When do the charges 4 and −5 bind the state (2,0,1)?

An electron in ℝ³ has H = −½Δ − 4/r_A + 5/r_B in atomic units, with A and B fixed R apart. In ξ = (r_A+r_B)/R and η = (r_B−r_A)/R, that state has axial angular momentum m = 1, 2 nodes in ξ and no node in η. We enclose the critical distance R* beyond which its energy E is negative.

Bounds are rounded outwards (lower ones down, upper ones up). Gaps and percentages come from the printed bounds, and the last table's shares are rounded down.

Far apart it is A's n = 4 parabolic state with n₁ = 2 and n₂ = 0, and E ≈ −1/2 + 5/R − 15/R², whose first two terms cancel at R = 10. By scaling, a level once bound stays so as R grows. At zero energy, 2r_Ar_B·H splits into X = −∂(ξ²−1)∂ + 1/(ξ²−1) + Rξ and Y = −∂(1−η²)∂ + 1/(1−η²) − 9Rη. The state is bound exactly when X's third eigenvalue α and Y's lowest β have α + β < 0.
Put κ² = 2R and x = κ(ξ−1). Expand in Laguerre functions, f = √x e^(−x/2) Σ cₖLₖ⁽¹⁾(x), whose squared norms go as the binomials C(k+1,1). X is the diagonal κ(2k+2) + κ²/2 + ¼, plus D†D with D = x d/dx + ½, minus 0.5κ/(x+2κ). D†D is a sum of squares, Σ ¼C(k+1,1)[k·cₖ₋₁ − (k+2)cₖ₊₁]². The last term is −1/4 plus more squares, since f²x/(x+2κ) is the minimum of (f−d)² + xd²/(2κ) over a second series d with coefficients dₖ. On series Σ (2l+1)uₗPₗ⁽¹⁾(η) of associated Legendre functions, Y has the form Σ C(l+1,2)[(2l+1)(l²+l−9R)uₗ² + 9R(l+2)(uₗ−uₗ₊₁)²]. Dropping squares lowers every eigenvalue, setting coefficients to zero raises it, and the negative pivots of Gaussian elimination count a form's negative eigenvalues. Forms are shown rounded, but their pivots come from the exact ones.

Take κ = 2.7, so R = 3.645, and drop the squares that reach k ≥ 4 or l ≥ 5. X − 20 leaves a tail ≥ 10.6 and
−10.96c₀² − 11.11c₁² − 0.465c₂² + 20.98c₃² + 0.25(2c₁)² + 0.5(c₀ − 3c₂)² + 0.75(2c₁ − 4c₃)² + 0.25(c₀ − d₀)² + 0.5(c₁ − d₁)² + 0.75(c₂ − d₂)² + (c₃ − d₃)² + 0.09259(d₀ − d₁)² + 0.2778(d₁ − d₂)² + 0.5556(d₂ − d₃)²,
with the pivots 0.343 (d₀), −10.4 (c₀), 0.846 (d₁), −6.91 (c₁), 1.50 (d₂), 4.63 (c₂), 1.33 (d₃), 38.5 (c₃), so α ≥ 20. Y + 20 leaves a tail ≥ 17.1 and this matrix:
l | diagonal | to l+1 | pivot
1 | 66 | −98.42 | 66.0
2 | 390 | −393.7 | 243
3 | 1344 | −984.2 | 707
4 | 1632 | – | 262
With no negative pivot, β ≥ −20, so R* ≥ 3.645.

Take κ = 3.5, so R = 6.125, and zero the coefficients with k ≥ 4 or l ≥ 5. X − 32 leaves the form
−18.88c₀² − 23.75c₁² − 14.63c₂² + 8.5c₃² + 0.25(2c₁)² + 0.5(c₀ − 3c₂)² + 0.75(2c₁ − 4c₃)² + (3c₂)² + 1.25(4c₃)² + 0.25(c₀ − d₀)² + 0.5(c₁ − d₁)² + 0.75(c₂ − d₂)² + (c₃ − d₃)² + 0.07143(d₀ − d₁)² + 0.2143(d₁ − d₂)² + 0.4286(d₂ − d₃)² + 0.7143d₃²,
with the pivots 0.321 (d₀), −18.3 (c₀), 0.770 (d₁), −19.6 (c₁), 1.33 (d₂), −0.672 (c₂), 2.09 (d₃), 42.9 (c₃), so α < 32. Y + 32 leaves this matrix:
l | diagonal | to l+1 | pivot
1 | 102 | −165.4 | 102
2 | 570 | −661.5 | 302
3 | 1848 | −1654 | 398
4 | 4680 | – | −2184
With one negative pivot, β < −32, so R* < 6.125.

With R tuned, longer cuts close in on R*:
Laguerre terms | Legendre terms | R* ≥ | R* < | gap/R* | time
4 | 2 | 2.5 | 13.0 | 198% | 20 ms
4 | 4 | 4.10 | 5.77 | 31% | 20 ms
6 | 6 | 5.22 | 5.34 | 2.3% | 20 ms
9 | 8 | 5.31562 | 5.31633 | 0.013% | 30 ms
13 | 10 | 5.3161857 | 5.3161910 | 0.00010% | 50 ms
The estimate 10 was 88% too large.

Past 5.32, separation at E < 0 encloses the energy:
R | E | share of −1/2, at least | large-R series
5.8 | [−0.0151, −0.0150] | 3.0% | −0.0838
6.9 | [−0.0505, −0.0504] | 10% | −0.0904
8.5 | [−0.0985, −0.0984] | 19% | −0.119
11 | [−0.160, −0.159] | 31% | −0.169
16 | [−0.243, −0.242] | 48% | −0.246
27 | [−0.335, −0.334] | 66% | −0.335